Beyond T2 with three-electron density matrices: borirene (C₂H₃B) with B–H3 at 2.4 Å, (6e, 7o)

The model geometry is planar C2v, with these bond lengths in Å: C1–C2 1.35; each B–C 1.48; C1–H1, C2–H2 1.09; B–H3 1.19. Angle: H1–C1–B 158°. From there B–H3 is set to 2.4 Å, the pieces moving rigidly. H is the Coulomb Hamiltonian of 6 electrons in the 7 natural orbitals of a ¹A₁ CASSCF/def2-SVP solution, with 7 inner orbitals (4 a₁, 3 b₂) kept full. This finite model is defined by its integrals in double precision, and its lower bounds say nothing about the continuum.

Orbitals (C2v labels; main atomic weights):
1 (a₁): σ(C1–C2); C 2p 83%, C 2s 11%
2 (b₁): π(C–C, B–C); C 2p 81%, B 2p 18%
3 (a₁): σ(B–H3); H3 1s 52%, B 2p 28%
4 (a₁): σ*(B–H3); H3 1s 47%, B 2p 27%
5 (a₂): π*(C1–C2); C 2p 99%
6 (b₂): σ*(C1–C2); C 2p 60%, C 2s 32%
7 (b₁): π*(B–C); B 2p 74%, C 2p 17%

The determinant Φ with occupations |2220000⟩ lies at −101.8493 hartree. E is H's lowest singlet eigenvalue, in millihartree (mEh) from there, and −E will be called the correlation energy. How much of the gap that the two-electron conditions leave do the four three-electron conditions close, and which of them matter?

Energy bounds are rounded outwards (lower ones down, upper ones up). The gaps and percentages that follow come from the printed numbers, except the last sentence's shares, which are rounded to add up to 100%.

⟨H⟩ is linear in the one- and two-electron density matrices (the moments), so its minimum under conditions that every state obeys is a lower bound, here certified in interval arithmetic. The minimizing moments are called the optimum. With annihilators a, occupations n = a†a and their total N, ⟨B†B⟩ ≥ 0 for any linear combination B of monomials aa (D), a†a† (Q) or a†a (G). For aaa (T1) or a†aa (T2), the three-electron terms cancel in ⟨B†B + BB†⟩ ≥ 0. The moments are spin-invariant, and obey the sum rules ⟨X(N − 6)⟩ = ⟨XS_z⟩ = 0 for X = 1 or a†a.

Full CI (139 ¹A₁ functions) gives a state Ψ with the leading weights |2220000⟩ 0.827, |2202000⟩ 0.135, |2020200⟩ 0.014, |1120110⟩ 0.0082, |0220020⟩ 0.0037, |2020002⟩ 0.0034. Ψ proves E ≤ −118.2818 and is numerically exact, so a lower bound's gap to that is its own slack. With two-electron moments alone:
conditions | E ≥ | gap | gap over −E | seconds
DQG | −125.58 | 7.2982 | 6.2% | 0.08
DQG+T1 | −120.88 | 2.5982 | 2.2% | 0.2
DQG+T1+T2 | −118.510 | 0.2282 | 0.19% | 0.7

T1 and T2 each ask only that a sum of two squares be positive. With three-electron moments as further unknowns, each square can be held positive alone: ⟨B†B⟩ ≥ 0 for B of type aaa (D3) and a†a†a† (Q3), which add up to T1, and a†aa (E3) and a†a†a (F3), which add up to T2. The sum rules, now also with X = a†a†aa, tie the 20 electron triples to the 15 pairs. The unknowns grow from 203 to 2,011, and the new conditions are matrices of these sizes, by spatial symmetry.
operators | a₁ | a₂ | b₁ | b₂
D3, Q3, spin 1/2 | 30 | 26 | 30 | 26
D3, Q3, spin 3/2 | 6 | 10 | 9 | 10
E3, F3, spin 1/2 | 93 | 79 | 92 | 79
E3, F3, spin 3/2 | 36 | 36 | 39 | 36

Each line below adds some of them to DQG+T1+T2. An eigenvalue is the least value of a condition's mean square over B with coefficients of norm 1, and the last column has those below −10⁻⁵ of the conditions left out, at the optimum found. That optimum is uncertified. Its three-electron moments do not enter ⟨H⟩ and need not be unique, so one violated inequality can sometimes be mended at no cost, even where the whole condition cannot.
added | E ≥ | gap over −E | share of the DQG+T1+T2 gap closed | seconds | eigenvalues
D3 and Q3 | −118.509 | 0.19% | 0.4% | 7.8 | E3 −0.0025, F3 −0.0025
E3 | −118.3168 | 0.030% | 85% | 7.6 | D3 −0.00002, Q3 −0.00041, F3 −0.00060
F3 | −118.3956 | 0.096% | 50% | 7.9 | D3 −0.00063, Q3 −0.00002, E3 −0.00092
E3 and F3 | −118.2924 | 0.0090% | 95% | 9.7 | –
all four | −118.2902 | 0.0071% | 96% | 10 | –

With D3 and Q3, the optimum violates E3, for example on orbitals 2 [π(C–C, B–C)], 3 [σ(B–H3)], 4 [σ*(B–H3)] and 6 [σ*(C1–C2)]. Take B₁ = a†₄↑a₃↑a₂↑, B₂ = a†₃↓a₄↓a₂↑ and B₃ = a†₂↓a₆↓a₆↑.
rounded mean of | Ψ | optimum
B₁†B₁ = n₂↑n₃↑(1−n₄↑) = n₂↑n₃↑ − n₂↑n₃↑n₄↑ | 0.8358 | 0.8354
B₂†B₂ = n₂↑(1−n₃↓)n₄↓ | 0.1364 | 0.1365
B₃†B₃ = (1−n₂↓)n₆↑n₆↓ | 0.0004 | 0.0005
B₁†B₂ = n₂↑a†₃↑a†₃↓a₄↓a₄↑ | −0.3375 | −0.3374
B₁†B₃ = a†₂↑a†₃↑a₄↑a†₂↓a₆↓a₆↑ = a†₂↑a†₂↓a†₃↑a₆↓a₆↑a₄↑ | 0.0002 | 0.0024
B₂†B₃ = a†₂↑a†₄↓a₃↓a†₂↓a₆↓a₆↑ = a†₂↑a†₂↓a†₄↓a₆↓a₆↑a₃↓ | −0.0001 | 0.0003
For B = 2B₁ + 5B₂ − 5B₃, the last column gives ⟨B†B⟩ = 4×0.8354 + 25×0.1365 + 25×0.0005 − 20×0.3374 − 20×0.0024 − 50×0.0003 = −0.0444, against 0.0142 in Ψ. T2 lets this pass, because the optimum's ⟨BB†⟩ is about 25, which makes up for it. Imposing this 3×3 block alone gains next to nothing.

With E3, the optimum violates F3, for example on orbitals 1 [σ(C1–C2)], 2 [π(C–C, B–C)], 3 [σ(B–H3)], 4 [σ*(B–H3)] and 7 [π*(B–C)]. Take B₁ = n₁↓a†₇↑, B₂ = a†₄↑a†₄↓a₂↓, B₃ = a†₃↑a†₃↓a₂↓ and B₄ = a†₁↑a†₁↓a₇↓.
rounded mean of | Ψ | optimum
B₁†B₁ = n₁↓(1−n₇↑) = n₁↓ − n₁↓n₇↑ | 0.98461 | 0.98456
B₂†B₂ = n₂↓(1−n₄↑)(1−n₄↓) | 0.83580 | 0.83572
B₃†B₃ = n₂↓(1−n₃↑)(1−n₃↓) | 0.13644 | 0.13645
B₄†B₄ = (1−n₁↑)(1−n₁↓)n₇↓ | 0.00032 | 0.00033
B₁†B₂ = n₁↓a†₄↑a†₄↓a₇↑a₂↓ | 0.00000 | 0.00003
B₁†B₃ = n₁↓a†₃↑a†₃↓a₇↑a₂↓ | −0.00010 | −0.00016
B₁†B₄ = −a†₁↓a₇↑a₁↓a†₁↑a†₁↓a₇↓ = −a†₁↑a†₁↓a₇↓a₇↑ | 0.01701 | 0.01721
B₂†B₃ = n₂↓a†₃↑a†₃↓a₄↓a₄↑ | −0.33749 | −0.33747
B₂†B₄ = a†₂↓a₄↓a₄↑a†₁↑a†₁↓a₇↓ = a†₁↑a†₁↓a†₂↓a₇↓a₄↓a₄↑ | −0.00088 | −0.00105
B₃†B₄ = a†₂↓a₃↓a₃↑a†₁↑a†₁↓a₇↓ = a†₁↑a†₁↓a†₂↓a₇↓a₃↓a₃↑ | 0.00036 | 0.00073
For B = B₁ + 11B₂ + 27B₃ − 36B₄, the last column gives ⟨B†B⟩ = 0.98456 + 121×0.83572 + 729×0.13645 + 1296×0.00033 + 22×0.00003 − 54×0.00016 − 72×0.01721 − 594×0.33747 + 792×0.00105 − 1944×0.00073 = −0.28539, against 0.29383 in Ψ. T2 lets this pass, because the optimum's ⟨BB†⟩ is about 1281, which makes up for it. Imposing this 4×4 block alone gains next to nothing.

With F3, the optimum violates E3, for example on orbitals 4 [σ*(B–H3)], 6 [σ*(C1–C2)] and 7 [π*(B–C)]. Take B₁ = a†₆↓a₇↑a₄↑ and B₂ = a†₄↓a₇↑a₆↑.
rounded mean of | Ψ | optimum
B₁†B₁ = n₄↑(1−n₆↓)n₇↑ = n₄↑n₇↑ − n₄↑n₆↓n₇↑ | 0.00085 | 0.00068
B₂†B₂ = (1−n₄↓)n₆↑n₇↑ | 0.00006 | −0.00002
B₁†B₂ = −n₇↑a†₄↑a†₄↓a₆↓a₆↑ | 0.00000 | −0.00048
The last column's −0.00002 for B₂ is already impossible, and the cross term makes it worse. For B = B₁ + 2B₂, ⟨B†B⟩ = 0.00068 − 4×0.00002 − 4×0.00048 = −0.00132, against 0.00109 in Ψ. T2 lets this pass, because the optimum's ⟨BB†⟩ is about 0.56, which makes up for it. Imposing this 2×2 block alone gains next to nothing.

The optima can be compared with Ψ. In this selection, n with no arrow counts both spins, and S is an orbital's spin.
rounded mean of | Ψ | all four | DQG+T1+T2 | DQG
n₁ | 1.979 | 1.979 | 1.978 | 1.974
n₂ | 1.946 | 1.946 | 1.946 | 1.938
n₃ | 1.718 | 1.718 | 1.718 | 1.713
n₄ | 0.282 | 0.282 | 0.282 | 0.282
n₅ | 0.043 | 0.044 | 0.044 | 0.051
n₆ | 0.020 | 0.020 | 0.020 | 0.023
n₇ | 0.011 | 0.011 | 0.011 | 0.019
a†₄↑a†₄↓a₃↓a₃↑ | −0.346 | −0.346 | −0.346 | −0.346
a†₅↑a†₅↓a₂↓a₂↑ | −0.126 | −0.126 | −0.126 | −0.136
a†₆↑a†₆↓a₁↓a₁↑ | −0.067 | −0.067 | −0.068 | −0.078
S₂·S₅ | −0.006 | −0.006 | −0.006 | −0.004
S₁·S₆ | −0.006 | −0.006 | −0.006 | −0.006

So −118.2902 ≤ E ≤ −118.2818. The three-electron conditions divide the gap by about 0.2282/0.0084 = 27, for 14 times the run time. What is left is the sum of the certificate's squares in Ψ. In the one found, before rounding, E3 holds 49%, F3 holds 41%, D3 holds 7% and Q3 holds 3%.